A waveguide of width 5 with two bulges

x | 0 | 2 | 3 | 9 | 13 | 14 | 16 | 20 | 26 | 28
ceiling | 5 | 3 | 5 | 5 | 8 | 10 | 8 | 10 | 10 | 5
floor | 0 | 0 | 1 | 0 | 1 | 0 | 0 | 0 | 0 | 0

Two hard walls run straight between these heights, and level beyond them. Bound the eigenvalues λₙ of −∇² below the continuum.

Bounds are rounded outwards (lower ones down, upper ones up), and all levels with the potential V are rounded down. Gaps and percentages come from the printed numbers.

The continuum's edge is π²/25 = 0.3947842. A cross-section of width w costs at least V = π²/w², so the lowest level of −f″ + Vf is a lower bound. Trial states f(x) times the local transverse ground state instead see W = V + (π²(a² + ab + b²)/3 + (a − b)²/4)/w², where a and b are the floor's and ceiling's slopes. So every level of −f″ + Wf is an upper bound (Born–Huang).

x | w | a, b | Ww²
0 to 2 | 5 to 3 | 0, −1 | 4π²/3 + 1/4 = 13.41
2 to 3 | 3 to 4 | 1, 2 | 10π²/3 + 1/4 = 33.15
3 to 9 | 4 to 5 | −1/6, 0 | 109π²/108 + 1/144 = 9.968
9 to 13 | 5 to 7 | 1/4, 3/4 | 61π²/48 + 1/16 = 12.61
13 to 14 | 7 to 10 | −1, 2 | 2π² + 9/4 = 21.99
14 to 16 | 10 to 8 | 0, −1 | 4π²/3 + 1/4 = 13.41
16 to 20 | 8 to 10 | 0, 1/2 | 13π²/12 + 1/16 = 10.75
20 to 26 | 10 | 0, 0 | π² = 9.870
26 to 28 | 10 to 5 | 0, −5/2 | 37π²/12 + 25/16 = 31.99

At the energy edge − κ², the solution that decays on the left starts with f′/f = κ. By Sturm, a level lies lower exactly if f has a node or ends with f′/f < −κ. In unit steps, integrate with each step's least V at κ = 0.52, and with its largest W at κ = 0.48. The integration carries unrounded values.

to x | w there | least V | f′/f | largest W | f′/f
1 | 4 | 0.395 | 0.520 | 0.838 | 0.742
2 | 3 | 0.617 | 0.652 | 1.490 | 1.103
3 | 4 | 0.617 | 0.689 | 3.683 | 1.853
4 | 25/6 | 0.568 | 0.672 | 0.623 | 0.862
5 | 13/3 | 0.526 | 0.644 | 0.574 | 0.695
6 | 9/2 | 0.487 | 0.615 | 0.531 | 0.631
7 | 14/3 | 0.453 | 0.586 | 0.492 | 0.590
8 | 29/6 | 0.422 | 0.559 | 0.458 | 0.558
9 | 5 | 0.395 | 0.534 | 0.427 | 0.528
10 | 11/2 | 0.326 | 0.482 | 0.504 | 0.565
11 | 6 | 0.274 | 0.428 | 0.417 | 0.524
12 | 13/2 | 0.234 | 0.377 | 0.350 | 0.468
13 | 7 | 0.201 | 0.331 | 0.298 | 0.412
14 | 10 | 0.099 | 0.229 | 0.449 | 0.488
15 | 9 | 0.099 | 0.165 | 0.166 | 0.329
16 | 8 | 0.122 | 0.139 | 0.210 | 0.282
17 | 17/2 | 0.137 | 0.133 | 0.168 | 0.223
18 | 9 | 0.122 | 0.115 | 0.149 | 0.169
19 | 19/2 | 0.109 | 0.090 | 0.133 | 0.117
20 | 10 | 0.099 | 0.058 | 0.119 | 0.064
21 | 10 | 0.099 | 0.031 | 0.099 | −0.003
22 | 10 | 0.099 | 0.005 | 0.099 | −0.071
23 | 10 | 0.099 | −0.021 | 0.099 | −0.148
24 | 10 | 0.099 | −0.048 | 0.099 | −0.254
25 | 10 | 0.099 | −0.078 | 0.099 | −0.434
26 | 10 | 0.099 | −0.112 | 0.099 | −0.902
27 | 15/2 | 0.099 | −0.156 | 0.569 | −2.683
28 | 5 | 0.175 | −0.125 | 1.280 | node

The first ends above −0.52 with no node, so no level is below 0.1243. The second has a node, so λ₁ ≤ 0.1644. These and finer steps give these levels, where with V only the first is a bound:

step | levels with V | with W
1 | 0.1317, 0.2071, 0.3129 | 0.1619, 0.2979
1/4 | 0.1359, 0.2172, 0.3252 | 0.1563, 0.2794
1/32 | 0.1373, 0.2206, 0.3294 | 0.1549, 0.2745

Cutting off a lead 1.5 widths down with a Robin wall of coefficient κ leaves a tail that costs at least its threshold minus κ². So λₙ is at least the smaller of that and the cut region's n-th level, which finite elements bound by Lehmann–Goerisch. The same functions, with tails that decay at the rate κ, give upper bounds. Binding is the edge minus the upper bound.

n | κ | lower | upper | binding/edge | gap/binding
1 | 0.4968 | 0.147896 | 0.147897 | 62.5% | 0.00041%
2 | 0.3841 | 0.247194 | 0.247196 | 37.4% | 0.0014%
3 | 0.1673 | 0.366744 | 0.366755 | 7.10% | 0.039%

Neumann cuts at x = 0 and 28 leave level 4 at or above 0.4444, so exactly three levels lie below the edge. Of the binding energies of the first three, in steps of 1/32, V gives 104%, 118% and 233%, and W gives 97%, 81% and nothing.